Handy–Bessis bounds for the potential 2/r − 6r² + 2r⁶ (four dimensions, ℓ = 1)

A particle in four dimensions has H = p² + V(r), with V = 2/r − 6r² + 2r⁶ and ħ = 2m = 1. Its angular momentum is ℓ = 1. Bound the lowest level of this sector, E₀.

Bounds, including derived ones, are rounded outwards (lower ones down, upper ones up). Widths come from the printed numbers.

The reduced radial function u obeys −u″ + Uu = Eu, with U = 3.75r⁻² + 2r⁻¹ − 6r² + 2r⁶, and vanishes at the origin like r^(5/2). The lowest state has no node, so μₜ = ∫rᵗ Gu dr, with G = r^(5/2), are the moments of a positive measure. For a test function Gh, (H − E)Gh = GR with
  R = −h″ − 5r⁻¹h′ + (2r⁶ − 6r² + 2r⁻¹ − E)h.
At E = E₀, ∫GRu dr = 0. Taking h = rᵗ gives
  2μₜ₊₆ − 6μₜ₊₂ − Eμₜ + 2μₜ₋₁ − t(t + 4)μₜ₋₂ = 0
With μ₀ = 1, in terms of E, μ₁, μ₋₁, μ₂, μ₃, μ₄ and μ₅,
  μ₆ = 0.5E − μ₋₁ + 3μ₂
  μ₇ = −1 + 0.5Eμ₁ + 2.5μ₋₁ + 3μ₃
  μ₈ = 6 − μ₁ + 0.5Eμ₂ + 3μ₄
  μ₉ = 10.5μ₁ − μ₂ + 0.5Eμ₃ + 3μ₅

Their Hankel matrix must be positive, also when weighted by r⁻¹. For instance,
  μ₄μ₆ − μ₅² = 0.5Eμ₄ + 3μ₂μ₄ − μ₄μ₋₁ − μ₅² ≥ 0
  μ₅μ₇ − μ₆² = −0.25E² − 3Eμ₂ − μ₅ + Eμ₋₁ + 0.5Eμ₁μ₅ − 9μ₂² + 6μ₂μ₋₁ + 3μ₃μ₅ + 2.5μ₅μ₋₁ − μ₋₁² ≥ 0
Where that fails, some h has R > 0, which the integral above forbids at E₀. At E = 5,
  h = r² − 4r + 4.05
  h′ = 2r − 4
  h″ = 2
  R = 2r⁸ − 8r⁷ + 8.1r⁶ − 6r⁴ + 24r³ − 29.3r² + 22r − 40.25 + 28.1r⁻¹
R is positive for r > 0, with minimum 0.25 at r ≈ 1.10. As h > 0 too, the local energy E + R/h exceeds E, and E₀ > 5 (Barta).
At E = 10,
  h = r⁴ − 5.8r³ + 11.6r² − 8.6r + 1.228
  h′ = 4r³ − 17.4r² + 23.2r − 8.6
  h″ = 12r² − 34.8r + 23.2
  R = 2r¹⁰ − 11.6r⁹ + 23.2r⁸ − 17.2r⁷ − 3.544r⁶ + 34.8r⁵ − 79.6r⁴ + 111.6r³ − 166.968r² + 231r − 168.68 + 45.456r⁻¹
R is positive for r > 0, with minimum 0.023 at r ≈ 0.780. Here h changes sign at r ≈ 0.185 and 1.77. Kept only where h < 0, so that hR < 0, the test function is a trial state of energy below E, so E₀ < 10.
The table has the best bounds found as more moments are used, each with an exactly checked h. Diagonalization guides the search for E. The interval's width is relative to the first excitation energy in this sector, E₁ − E₀ ≈ 16.1.

moments up to | matrix size | E₀ | width | seconds
r⁶ | 4 | ≥ −2.1 | — | 0.02
r⁸ | 5 | ≥ 6.1 | — | 0.02
r¹⁰ | 6 | [6.5, 9.8] | 0.20 | 0.03
r¹² | 7 | [8.35, 9.6] | 0.078 | 0.04
r¹⁴ | 8 | [8.45, 8.73] | 0.017 | 0.05
r¹⁶ | 9 | [8.606, 8.675] | 0.0043 | 0.06
r²⁰ | 11 | [8.6316, 8.6361] | 2.8×10⁻⁴ | 0.09
r²⁴ | 13 | [8.63389, 8.63414] | 1.6×10⁻⁵ | 0.1
r²⁸ | 15 | [8.634057, 8.6340700] | 8.1×10⁻⁷ | 0.2
r³² | 17 | [8.6340672, 8.6340679] | 4.3×10⁻⁸ | 0.3

With moments up to r¹²: without the matrix weighted by r⁻¹, only E₀ ≥ 3.0 is found. Any positive factor may multiply both the measure and the test function, which changes the recursion. With moments up to r¹², and factors scaled to the diagonalized state's size:

factor | E₀ | width
exp(−r) | [7.9, 9.13] | 0.076
exp(−3r) | [8.0, 9.7] | 0.11
exp(−7r) | [6.6, 9.9] | 0.20
exp(−0.5r²) | [8.1, 8.81] | 0.044
exp(−1.3r²) | [8.53, 9.03] | 0.031
exp(−3r²) | [8.40, 9.6] | 0.075

With the factor exp(−1.3r²),
  R = −h″ + (5.2r − 5r⁻¹)h′ + (2r⁶ − 12.76r² + 15.6 + 2r⁻¹ − E)h
  2μₜ₊₆ − 12.76μₜ₊₂ + [5.2(t + 3) − E]μₜ + 2μₜ₋₁ − t(t + 4)μₜ₋₂ = 0
At E = 8.5,
  h = r⁶ − 5r⁵ + 9.4r⁴ − 9.2r³ + 5.48r² − 1.393r + 0.63
  h′ = 6r⁵ − 25r⁴ + 37.6r³ − 27.6r² + 10.96r − 1.393
  h″ = 30r⁴ − 100r³ + 112.8r² − 55.2r + 10.96
  R = 2r¹² − 10r¹¹ + 18.8r¹⁰ − 18.4r⁹ − 1.8r⁸ + 61.014r⁷ − 80.384r⁶ − 46.108r⁵ + 122.3352r⁴ + 52.73468r³ − 231.3388r² + 187.0261r − 64.073 + 8.225r⁻¹
R is positive for r > 0, with minimum 0.0043 at r ≈ 1.17. Also h > 0, so E₀ > 8.5.
At E = 8.66,
  h = r⁸ − 8r⁷ + 26.3r⁶ − 46.9r⁵ + 50.76r⁴ − 34.39r³ + 13.878r² − 3.467r − 0.0876
  h′ = 8r⁷ − 56r⁶ + 157.8r⁵ − 234.5r⁴ + 203.04r³ − 103.17r² + 27.756r − 3.467
  h″ = 56r⁶ − 336r⁵ + 789r⁴ − 938r³ + 609.12r² − 206.34r + 27.756
  R = 2r¹⁴ − 16r¹³ + 52.6r¹² − 93.8r¹¹ + 88.76r¹⁰ + 33.3r⁹ − 259.292r⁸ + 246.79r⁷ + 243.2092r⁶ − 437.4696r⁵ − 440.80088r⁴ + 1481.10832r³ − 1451.337704r² + 707.85662r − 174.077944 + 17.1598r⁻¹
R is positive for r > 0, with minimum 0.0011 at r ≈ 0.782. Here h changes sign at r ≈ 2.05, so E₀ < 8.66.

moments up to | E₀ with this factor | width | seconds
r⁶ | ≥ 4.8 | — | 0.02
r⁸ | [5.9, 11.8] | 0.37 | 0.03
r¹⁰ | [7.5, 9.6] | 0.13 | 0.03
r¹² | [8.53, 9.03] | 0.031 | 0.04
r¹⁴ | [8.54, 8.656] | 0.0072 | 0.05
r¹⁶ | [8.625, 8.651] | 0.0016 | 0.06
r²⁰ | [8.6331, 8.63439] | 8.0×10⁻⁵ | 0.1
r²⁴ | [8.634023, 8.634081] | 3.6×10⁻⁶ | 0.2
r²⁸ | [8.6340667, 8.6340693] | 1.6×10⁻⁷ | 0.2

Together, these bounds put E₀ in [8.6340672, 8.6340679].

Let E* be the lowest level for ℓ = 2. With test functions r^(7/2) exp(−1.3r²) h,
  R = −h″ + (5.2r − 7r⁻¹)h′ + (2r⁶ − 12.76r² + 20.8 + 2r⁻¹ − E)h
  2μₜ₊₆ − 12.76μₜ₊₂ + [5.2(t + 4) − E]μₜ + 2μₜ₋₁ − t(t + 6)μₜ₋₂ = 0
  μ₆ = −10.4 + 0.5E − μ₋₁ + 6.38μ₂
  μ₇ = −1 − 13μ₁ + 0.5Eμ₁ + 3.5μ₋₁ + 6.38μ₃
  μ₈ = 8 − μ₁ − 15.6μ₂ + 0.5Eμ₂ + 6.38μ₄
At E = 12.7,
  h = r⁴ − 5r³ + 8.3r² − 5.45r + 1.8
  h′ = 4r³ − 15r² + 16.6r − 5.45
  h″ = 12r² − 30r + 16.6
  R = 2r¹⁰ − 10r⁹ + 16.6r⁸ − 10.9r⁷ − 9.16r⁶ + 63.8r⁵ − 77.008r⁴ − 46.958r³ + 80.582r² + 79.115r − 129.12 + 41.75r⁻¹
R is positive for r > 0, with minimum 0.10 at r ≈ 0.733. Also h > 0, so E* > 12.7.
At E = 14,
  h = r⁶ − 8r⁵ + 25r⁴ − 38.8r³ + 32.3r² − 14.43r + 2.18
  h′ = 6r⁵ − 40r⁴ + 100r³ − 116.4r² + 64.6r − 14.43
  h″ = 30r⁴ − 160r³ + 300r² − 232.8r + 64.6
  R = 2r¹² − 16r¹¹ + 50r¹⁰ − 77.6r⁹ + 51.84r⁸ + 73.22r⁷ − 276.64r⁶ + 234.688r⁵ + 189.852r⁴ − 194.9932r³ − 549.8568r² + 939.04r − 530.836 + 105.37r⁻¹
R is positive for r > 0, with minimum 0.027 at r ≈ 1.09. Here h changes sign at r ≈ 0.269 and 1.90, so E* < 14.
Moments up to r²⁸ put E* in [13.6118920, 13.6118939], and E* − E₀ in [4.9778241, 4.9778267].